The best order of 8 unequal inverse-square repellers in a linear harmonic trap

8 classical particles move on the x axis: 3 of kind A (charge q = 1, trap energy 0.5x²), 4 of kind B (charge q = 2, trap energy x²) and 1 of kind C (charge q = 9, trap energy 4.5x²). A pair at distance r adds qq′/r². Find the order in the ground state, and enclose its energy E₀.

Bounds, including the cost of other orders, are rounded outwards (lower ones down, upper ones up), and the closest rival's energy down and its slack up. Percentages come from the printed bounds.

Clusters first. Write each trap energy as kx²/2. The k total 20, so Lagrange's identity bounds the trap energy below by Σ_pairs kk′r²/40, and each pair can be minimized alone.
pair | number | energy | best r | minimum
AA | 3 | (1/40)r² + 1/r² | 2.515 | 0.3162
AB | 12 | (1/20)r² + 2/r² | 2.515 | 0.6325
AC | 3 | (9/40)r² + 9/r² | 2.515 | 2.8460
BB | 6 | (1/10)r² + 4/r² | 2.515 | 1.2649
BC | 4 | (9/20)r² + 18/r² | 2.515 | 5.6921
So E₀ ≥ 47.43. The sum of a triple's three such pair energies has the minimum (certified as below) AAA 1.162 (×1), ABA 1.844 (×12), ACA 6.336 (×3), ABB 3.003 (×18), ACB 9.804 (×12), BBB 4.648 (×4), BCB 13.871 (×6). Each pair lies in 6 triples, and dividing the total by 6 gives E₀ ≥ 52.63. The 70 clusters of 4, divided by 15, give 59.03. The 56 clusters of 5, divided by 20, give 64.12.

In a fixed order each pair energy is convex in x′ − x, so it lies above its tangent at trial positions, a constant force 2qq′/r³. The particles then decouple. With G the net force on one from the others, minimizing kx²/2 − Gx gives E ≥ E_trial − Σ (kx − G)²/(2k) for that whole order. Take AABBCBBA at −4.11, −3.23, −2.31, −1.31, 0.18, 1.72, 2.8, 3.89. For each later particle, a row gives the distance, the pair energy and the force on that particle.
A₁ | 0.88, 1.291, 2.935 | 1.8, 0.617, 0.686 | 2.8, 0.255, 0.182 | 4.29, 0.489, 0.228 | 5.83, 0.059, 0.02 | 6.91, 0.042, 0.012 | 8, 0.016, 0.004
A₂ | 0.92, 2.363, 5.137 | 1.92, 0.543, 0.565 | 3.41, 0.774, 0.454 | 4.95, 0.082, 0.033 | 6.03, 0.055, 0.018 | 7.12, 0.02, 0.006
B₃ | 1, 4, 8 | 2.49, 2.903, 2.332 | 4.03, 0.246, 0.122 | 5.11, 0.153, 0.06 | 6.2, 0.052, 0.017
B₄ | 1.49, 8.108, 10.883 | 3.03, 0.436, 0.288 | 4.11, 0.237, 0.115 | 5.2, 0.074, 0.028
C₅ | 1.54, 7.59, 9.857 | 2.62, 2.622, 2.002 | 3.71, 0.654, 0.352
B₆ | 1.08, 3.429, 6.351 | 2.17, 0.425, 0.391
B₇ | 1.09, 1.683, 3.089
particle | G | kx | slack
A₁ | −4.067 | −4.11 | 0.00092
A₂ | −3.278 | −3.23 | 0.0012
B₃ | −4.708 | −4.62 | 0.0019
B₄ | −2.567 | −2.62 | 0.00070
C₅ | 1.686 | 1.62 | 0.00024
B₆ | 3.578 | 3.44 | 0.0048
B₇ | 5.469 | 5.6 | 0.0043
A₈ | 3.887 | 3.89 | 4.5×10⁻⁶
The rows' pair energies sum to 2.769 + 3.837 + 7.354 + 8.855 + 10.866 + 3.854 + 1.683, and the trap adds 39.225. The minimum for AABBCBBA is therefore in [78.428, 78.443].

trial for AABBCBBA | lower | upper | gap/E₀
equal spacing 1.1 from −4.15, matched to the equilibrium | −108 | 86 | 247%
equilibrium rounded to 0.1 | 77.63 | 78.48 | 1.1%
equilibrium rounded to 0.01 | 78.428 | 78.443 | 0.019%
equilibrium rounded to 0.001 | 78.44114 | 78.44140 | 0.00033%
Measured from the final upper bound, the cluster bounds leave 40%, 33%, 25% and 18%.

The closest rival, AABCBBBA, taken at −3.94, −3.05, −2.09, −0.51, 0.96, 1.93, 2.96, 4.03, has the unbalanced forces −0.045, 0.149, −0.279, 0.396, −0.113, −0.194, 0.09, 0.025, so it can't go below its energy less its slack, 78.953 − 0.056 = 78.897. Certifying all 140 orders (up to reflection) at their equilibria, in interval arithmetic, took 0.8 s. The table has the lowest 14 and the highest two.
rank | order | spacings | E, at least
1 | AABBCBBA | 0.88, 0.92, 1.00, 1.49, 1.54, 1.07, 1.09 | 78.44138
2 | AABCBBBA | 0.89, 0.95, 1.59, 1.46, 0.97, 1.03, 1.07 | 78.951
3 | ABBACBBA | 1.07, 1.04, 0.82, 1.27, 1.54, 1.07, 1.09 | 78.982
4 | ABABCBBA | 1.07, 0.86, 0.83, 1.48, 1.54, 1.07, 1.09 | 78.989
5 | ABACBBBA | 1.09, 0.91, 1.36, 1.46, 0.97, 1.03, 1.07 | 79.223
6 | AABBCBAB | 0.88, 0.92, 1.00, 1.49, 1.53, 0.88, 0.95 | 79.297
7 | AAABCBBB | 0.87, 0.75, 0.86, 1.52, 1.50, 1.01, 1.14 | 79.388
8 | AABACBBB | 0.88, 0.92, 0.85, 1.30, 1.49, 1.01, 1.14 | 79.427
9 | AABBCABB | 0.88, 0.92, 1.00, 1.49, 1.31, 0.86, 1.14 | 79.44
10 | ABBACBAB | 1.07, 1.04, 0.82, 1.27, 1.52, 0.88, 0.95 | 79.84
11 | ABABCBAB | 1.07, 0.86, 0.82, 1.48, 1.53, 0.88, 0.95 | 79.84
12 | AABCBBAB | 0.89, 0.95, 1.59, 1.46, 0.96, 0.85, 0.93 | 79.88
13 | ABBCABAB | 1.09, 1.07, 1.54, 1.27, 0.82, 0.85, 0.93 | 79.91
14 | ABBACABB | 1.07, 1.04, 0.82, 1.27, 1.31, 0.86, 1.14 | 79.98
139 | BBABAABC | 1.08, 0.77, 0.74, 0.70, 0.57, 0.71, 1.39 | 93.18
140 | BBBAAABC | 1.09, 0.93, 0.71, 0.57, 0.57, 0.70, 1.39 | 93.68
The first equilibrium's energy is at most 78.44139. So 78.44138 ≤ E₀ ≤ 78.44139, and the ground state is AABBCBBA. Any inequivalent order costs at least 0.50 more, about 0.64% of E₀.